Temple and Schur bounds for Cr₃ as a triangle

All 3 sites are Cr³⁺ (s = 3/2). H = Σ J Sᵢ·Sⱼ over 3 bonds (model values, cm⁻¹):
J = 20 on 2–3
J = 18 on 1–3
J = 11 on 1–2
Bound E(S), the lowest energy of total spin S, and find the ground state's spin.

Bounds are rounded outwards (lower ones down, upper ones up), and the terms of Schur's sum are rounded up. Errors and differences come from the printed numbers.

With S(…) summing spins, H is H₀ = 11 S₁·S₂ + 18 S(1,2)·S₃ plus V = 2 S₂·S₃. If S(1,2) has spin a, H₀ has Kambe's levels ε = −3.5 a(a+1) + 9 S(S+1) − 75. Also 2 S₂·S₃ ≥ −2×(3/2)×(3/2 + 1) = −7.5.

By Weyl, a sector's nth level is at least its nth ε − 7.5; ρ is this bound for n = 2. Its first Kambe state has ⟨H⟩ = η ≥ E, where each bond of V adds J × projection factors × the dot product of the groups it joins. V's squared elements w to other states follow from 6j symbols, and only nonzero ones are listed. Temple gives E ≥ η − Σw/(ρ − η) if η < ρ. The Schur complement gives E ≥ L if L < ρ and Σ w/(ε − 7.5 − L) ≤ η − L.

S = 3/2, 4 multiplets: a = 3 at ε = −83.25, 2 at −62.25, 1 at −48.25, 0 at −41.25.
  η = −83.25 + 2×(1/2)×(−6) = −89.25, and ρ = −69.75.
  To a = 2 at −62.25: w = 2²×63/80 = 3.15
  Temple: E ≥ −89.25 − 3.15/19.5 ≥ −89.412.
  Schur: L = −89.411 works, as 3.15/19.661 ≤ 0.1603 ≤ 0.161.

S = 1/2, 2 multiplets: a = 2 at ε = −89.25, 1 at −75.25.
  η = −89.25 + 2×(1/2)×(−9/2) = −93.75, and ρ = −82.75.
  To a = 1 at −75.25: w = 2²×3/4 = 3
  Temple: E ≥ −93.75 − 3/11 ≥ −94.023.
  Schur: L = −94.017 works, as 3/11.267 ≤ 0.2663 ≤ 0.267.

Diagonalization certifies −89.381853 ≤ E(3/2) ≤ −89.381852. Errors from that upper end, relative to η − E ≈ −89.25 + 89.381852 = 0.131852, with Schur and Ritz keeping the lowest Kambe states exactly:
  Weyl: ≥ −90.75 (1038%)
  Temple: ≥ −89.412 (23%)
  1 state: ≥ −89.411 (22%), ≤ −89.25 (100%)
  2 states: ≥ −89.38210 (0.19%), ≤ −89.3805 (1.0%)
  3 states: ≥ −89.381856 (<0.01%), ≤ −89.381839 (<0.01%)
Second-order perturbation theory, −89.25 − 3.15/21 ≈ −89.400, is too low by 14% of η − E.

For other spins Weyl gives E(5/2) ≥ −45.75 from a = 3, E(7/2) ≥ 17.25 from a = 3, E(9/2) ≥ 98.25 from a = 3. So S = 1/2 is lowest, by between −89.381853 + 93.75 = 4.368147 and −89.381852 + 94.017 = 4.635148 cm⁻¹.